Inner projections for two electrons on a 3-sphere, with truncated Coulomb repulsion

Two electrons on the surface of a 3-sphere in ℝ⁴ have H = −½(∇₁² + ∇₂²) + V, with V = 2/(0.5 + r) along the chord r, for unit radius. E is the lowest level of symmetry ¹Fᵉ, whose states are functions of r times (ζ₁z₂ − ζ₂z₁)(ζ₁² − ζ₂²), with ζ = x + iy.

Bounds are rounded outwards (lower ones down, upper ones up). Gaps come from the printed numbers.

Write the state as f(r) times the free state with orbital momenta 1 and 3. On f, H = 9 + K + V, and means ⟨…⟩ have the weight r⁶(4 − r²)^(5/2) on [0, 2]. Here Krᵏ = ¼k(k + 12) rᵏ − k(k + 5) rᵏ⁻², so Kr² = −14 + 7r² and Kr³ = −24r + (45/4)r³. Its levels are 0, 7, 16, … ⟨Krᵏ⟩ = 0 and ⟨r⟩ = μ = (65536/15015)/π ≈ 1.389328 give ⟨r²⟩ = 2, ⟨r³⟩ = (32/15)μ, ⟨r⁴⟩ = 9/2, ⟨r⁵⟩ = (256/51)μ, ⟨r⁶⟩ = 11 and ⟨r⁷⟩ = (4096/323)μ.

Schwarz's inequality gives V ≥ |g⟩⟨g|/⟨g²/V⟩ for any g. Choosing g = (K − ε)f makes this weaker repulsion solvable: it lifts as many of K's levels above ε as the quadratic form G = ⟨fg⟩ + ⟨g²/V⟩ has negative directions. Try f = 1, with Kf = 0 and 1/V = (0.5 + r)/2:
⟨(0.5 + r)f²⟩ = ⟨1/2 + r⟩ = 1/2 + μ.
So G ≈ 0.94466ε² − ε, negative from 0 to 1.059. Hence E − 9 ≥ 1.058.

At ε = 1.078, one level must be lifted:
f = 1 + 0.076r² − 0.019r³
g = −2.142 + 0.456r + 0.450072r² − 0.193268r³
⟨fg⟩ ≈ ⟨−2.142 + 0.456r + 0.28728r² − 0.117914r³ + 0.02554147r⁴ − 0.02323974r⁵ + 0.003672092r⁶⟩ ≈ −1.29013
⟨g²/V⟩ ≈ ⟨1.147041 + 1.805706r − 1.406795r² − 0.5504798r³ + 0.625789r⁴ − 0.03034006r⁵ − 0.07764639r⁶ + 0.01867626r⁷⟩ ≈ 1.29000.
G ≈ −0.00013 < 0, so E − 9 ≥ 1.078. Bazley's projection on 1, 2, 4, 8 and 16 of K's eigenfunctions gives 1.058, 1.0764, 1.078199, 1.0782778 and 1.078279223.

Building f from the first n of 1, r², r³, …, with Rayleigh–Ritz in the same, encloses E − 9. Gaps are relative to V's shift of this level, about 1.08.
n | lower | upper | gap | time
2 | 1.0764 | 1.0785 | 0.19% | 9 ms
3 | 1.07812 | 1.07829 | 0.016% | 10 ms
4 | 1.078265 | 1.078280 | 0.0014% | 10 ms
6 | 1.07827910 | 1.07827924 | 1.3×10⁻⁵% | 20 ms
8 | 1.0782792321 | 1.0782792338 | 1.6×10⁻⁷% | 40 ms
So 10.0782792321 ≤ E ≤ 10.0782792338.